Delsarte–Yudin bounds for 46 particles on the sphere S⁴ with the harmonic contact repulsion max(0, 1 − r/1.4)²

N = 46 classical particles lie on the unit sphere in ℝ⁵, and r is the chord between two. The energy E sums max(0, 1 − r/1.4)² over all 1035 pairs, and E₀ is its minimum. Particles may coincide.

Bounds are rounded outwards (lower ones down, upper ones up). Gaps and the slack on the trial come from the printed bounds.

Write max(0, 1 − r/1.4)² as f(t), with t = x·y = 1 − r²/2. The zonal polynomials of S⁴ are P₁ = t, P₂ = (5t² − 1)/4, P₃ = (7t³ − 3t)/4, P₄ = (21t⁴ − 14t² + 1)/8, P₅ = (33t⁵ − 30t³ + 5t)/8, … By the addition theorem, each structure factor S_k = 1 + (1/23) Σ_pairs P_k(t) is a sum of squares. For h = Σ c_k P_k,
E = 1058 c₀ − 23 h(1) + Σ_pairs (f − h) + 23 Σ_(k≥1) c_k S_k,
so E₀ ≥ 1058 c₀ − 23 h(1) if h ≤ f and c₁, c₂, … ≥ 0. Numerically f = 0.0396 + 0.133 P₁ + 0.199 P₂ + 0.174 P₃ + 0.0939 P₄ + 0.0414 P₅ + 0.0372 P₆ + 0.0410 P₇ + 0.0278 P₈ + … No coefficient with 1 ≤ k ≤ 20 is below −10⁻⁵.

Linear programs find h, and interval arithmetic proves h ≤ f. The dual optimum (uncertified) gives a particle w partners at each contact point t, and its first negative S_k shows the least degree worth trying next. Up to degree 1 nothing beats h = 0 noticeably.
degree | t (w) with w ≥ 0.01 | f(t) | lower bound | next S_k ≤ −0.002 (k ≤ 20) | seconds
2 | −1 (7.2), 0.164 (37.8) | 0, 0.006 | 5.0 | S₃ = −11 | 0.05
3 | −0.477 (21), 0.377 (24) | 0, 0.041 | 22.67 | S₄ = −3.6 | 0.04
4 | −1 (1.2), −0.453 (17.4), 0.173 (18.1), 0.589 (8.4) | 0, 0, 0.007, 0.124 | 26.660 | S₇ = −1.8 | 0.05
7 | −0.916 (2), −0.417 (17.2), 0.158 (15.9), 0.563 (9.8) | 0, 0, 0.005, 0.11 | 26.811 | S₁₁ = −0.27 | 0.04
11 | −0.912 (1.9), −0.466 (11.1), −0.335 (6.2), 0.156 (15.8), 0.382 (1), 0.574 (9) | 0, 0, 0, 0.005, 0.042, 0.116 | 26.871 | – | 0.05

The best of 300 descents has, numerically, 46 inequivalent sites, with t from −0.946 to 0.709. Its S_k start 0.00022, 0.00020, 0.00042, 0.0037, 0.53, 2.4, 0.45, 0.55. Its verified energy gives 26.871 ≤ E₀ ≤ 27.227. Random positions average 41.00, so the correlation energy (the amount that the upper bound saves) is 13.77. Relative to the correlation energy, the gap is 161% at degree 2, 33% at 3, 4.1% at 4, 3.0% at 7 and 2.6% at 11.

A short certificate is exactly
h = 0.0377 + 0.12684 P₁ + 0.18257 P₂ + 0.14684 P₃ + 0.05605 P₄ + 0.00579 P₇ + 0.01041 P₁₁,
with h ≤ f proved on 30 subintervals. It has h(1) = 0.5662 against f(1) = 1, so E₀ ≥ 26.864. Its slack on the trial is 0.363. From unrounded values, the S_k supply 61.8% of that, including S₇ (16.6%) and S₁₁ (43.1%). The table shares out the rest, assigning the trial's pairs to the nearest local minimum of f − h.
t | P₁, P₂, P₃, P₄, P₇, P₁₁ | f | h | pairs | share of slack
−0.912 | −0.912, 0.79, −0.643, 0.485, −0.059, 0.137 | 0 | −5×10⁻⁷ | 53 | 10.7%
−0.466 | −0.466, 0.021, 0.172, −0.131, −0.064, −0.01 | 0 | −0.000007 | 202 | 3.3%
−0.334 | −0.334, −0.111, 0.185, −0.038, 0.018, −0.035 | 0 | −0.000006 | 212 | 5.3%
0.156 | 0.156, −0.22, −0.11, 0.084, −0.064, −0.034 | 0.005181 | 0.005174 | 270 | 7.3%
0.382 | 0.382, −0.068, −0.189, −0.074, 0.012, 0.04 | 0.042390 | 0.042382 | 150 | 0.8%
0.574 | 0.574, 0.162, −0.1, −0.167, 0.079, −0.048 | 0.116068 | 0.116058 | 148 | 10.8%

The same h gives E₀ ≥ 0.01885N² − 0.2831N for every N.
N | lower | upper
44 | 24.037 | 24.359
45 | 25.431 | 25.793
46 | 26.864 | 27.227
47 | 28.333 | 28.738
48 | 29.841 | 30.258